Ground-state bootstrap of coupled anharmonic modes

On the whole of ℝ², with ħ = 1, H = 0.25p_x² + 0.5p_y² + V and
  V = x² + 0.5x⁴ + y⁴ + 0.1x − 0.5x²y².
Bound the ground energy E₀ on both sides.

Bounds, including derived ones, are rounded outwards (lower ones down, upper ones up). Widths, growth factors and percentages come from the printed numbers, and keep two significant digits.

The ground state is invariant under y → −y. The partial derivatives of V are
  V_x = 2x³ − xy² + 2x + 0.1
  V_y = −x²y + 4y³
Stationarity, ⟨[H, O]⟩ = 0, gives
  O = xp_x: ⟨p_x²⟩ = 4⟨x⁴⟩ − 2⟨x²y²⟩ + 4⟨x²⟩ + 0.2⟨x⟩
  O = yp_y: ⟨p_y²⟩ = −⟨x²y²⟩ + 4⟨y⁴⟩
  O = p_x: 2⟨x³⟩ − ⟨xy²⟩ + 2⟨x⟩ + 0.1 = 0
So E₀ = ⟨ε⟩, with ε = 1.5x⁴ − 1.5x²y² + 3y⁴ + 2x² + 0.15x.

Every state has ⟨O†O⟩ ≥ 0, and the ground state also has ⟨O†[H, O]⟩ ≥ 0, as O cannot lower its energy. For O = ∂_x + W, with a polynomial W, these are ⟨P⟩ ≥ 0 and ⟨N⟩ ≥ 0, where
  P = 2xV_x + W² − W_x, N = ½V_xx − 2WV_x + 0.25W_x² + 0.5W_y², and likewise in the other variables, with their own ⟨p²⟩ from above as the first term of P.

From below:
  O = ∂_x + 0.1 + 2x − 0.1x²: P₁ = 4.01x⁴ − 2x²y² − 0.4x³ + 7.98x² + 0.8x − 1.99
  O = ∂_y + 1.2y: P₂ = −x²y² + 4y⁴ + 1.44y² − 1.2
  ε − 0.25P₁ − 0.5P₂ = 0.4975x⁴ − 0.5x²y² + y⁴ + 0.1x³ + 0.005x² − 0.72y² − 0.05x + 1.0975
This equals 0.93 + vᵀGv, where the positive pivots of G's Gaussian elimination show that it is a sum of squares:
  v = (y², x², x, 1), G = [1, −0.25, 0, −0.36; −0.25, 0.4975, 0.05, −0.02; 0, 0.05, 0.045, −0.025; −0.36, −0.02, −0.025, 0.1675], pivots ≈ 1.0, 0.44, 0.039, 0.0062
Hence E₀ ≥ 0.93.

From above:
  O = ∂_x + 2.6x: N₃ = −10.4x⁴ + 5.2x²y² − 7.4x² − 0.5y² − 0.52x + 2.69
  O = ∂_y + 2.7y: N₄ = 5.4x²y² − 21.6y⁴ − 0.5x² + 6y² + 3.645
  −ε − 0.24N₃ − 0.19N₄ + 0.01V_x = 0.996x⁴ − 0.774x²y² + 1.104y⁴ + 0.02x³ − 0.01xy² − 0.129x² − 1.02y² − 0.0052x − 1.33715
This equals −1.66 + vᵀGv:
  v = (y², x², x, 1), G = [1.104, −0.387, −0.005, −0.51; −0.387, 0.996, 0.01, −0.07; −0.005, 0.01, 0.011, −0.0026; −0.51, −0.07, −0.0026, 0.32285], pivots ≈ 1.1, 0.86, 0.011, 0.015
Hence E₀ ≤ 1.66.

Give weight 1 to x and y and weight 2 to each momentum. Both conditions, for all O up to a total weight, and stationarity, for products of two such O, form a semidefinite program in the moments. Its least and greatest ⟨H⟩ bound E₀, and its duals are checked exactly. The width between the bounds is relative to the zero-point energy, E₀ − min V ≈ 1.21.

constraints | free moments | lower | upper | width | seconds
⟨V⟩ with position moments only | 8 | −0.0025 | none | — | 0.02
weight 2, without ⟨O†[H, O]⟩ ≥ 0 | 7 | 0.95 | none | — | 0.03
weight 2 (8 operators) | 10 | 0.95 | 1.64 | 0.57 | 0.04
weight 3 (16 operators) | 20 | 1.2045 | 1.236 | 0.026 | 0.07
weight 4 (30 operators) | 30 | 1.207027 | 1.20757 | 4.5×10⁻⁴ | 0.2
weight 5 (50 operators) | 48 | 1.20704015 | 1.20704101 | 7.1×10⁻⁷ | 0.8
weight 6 (80 operators) | 65 | 1.20704018 | 1.20704020 | 1.7×10⁻⁸ | 3

Trial states give E₀ ≤ 1.20752 (Hartree product) and E₀ ≤ 1.20704019 (44 oscillator states a variable). The bootstrap's upper bound passes the first at weight 5.

With constraints left out at weight 4, each bound's distance from the opposite end of the best interval, [1.20704018, 1.20704019], grows by the factor in brackets:

restriction | lower | upper
no product of two momenta | 1.20692 (×9.1) | 1.20761 (×1.1)
no O above weight 2 mixes variables | 1.20633 (×54) | 1.2102 (×6.0)
⟨O†[H, O]⟩ ≥ 0 only to weight 3, stationarity kept | 1.2045 (×190) | 1.236 (×55)
⟨O†O⟩ only to weight 3 | 1.2046 (×190) | 1.2170 (×19)
no O of weight 4 acts on x | 1.20669 (×27) | 1.2141 (×13)

The same constraints bound other means. The further columns are uncertified.

mean of | certified at weight 4 | a loose optimum at weight 2, without ⟨O†[H, O]⟩ ≥ 0 | Hartree product state
x | [−0.03494, −0.03487] | −0.033 | −0.035
x² | [0.20972, 0.20983] | 0.25 | 0.21
y² | [0.2940, 0.2952] | 0.42 | 0.29
x²y² | [0.06359, 0.06388] | 0.10 | 0.062
x⁴ | [0.12514, 0.12527] | 0.062 | 0.12
p_x² | [1.20531, 1.20563] | 1.02 | 1.21

O = y − 0.01xy + 0.05x²y − 0.09y³ has zero mean, ⟨O[H, O]⟩ ≤ 0.4395 and ⟨O²⟩ ≥ 0.2605, so E₁ − E₀ ≤ 1.688 (diagonalization gives 1.196). The variance of x is at least 0.208, so the dipole sum rule makes its polarizability at least 8 × 0.208² ≥ 0.346. A Gaussian with variances 0.21 and 0.28, centred at (−0.03, 0), gives E₀ ≤ 1.2244, above the best upper bound by 1.4% of the zero-point energy.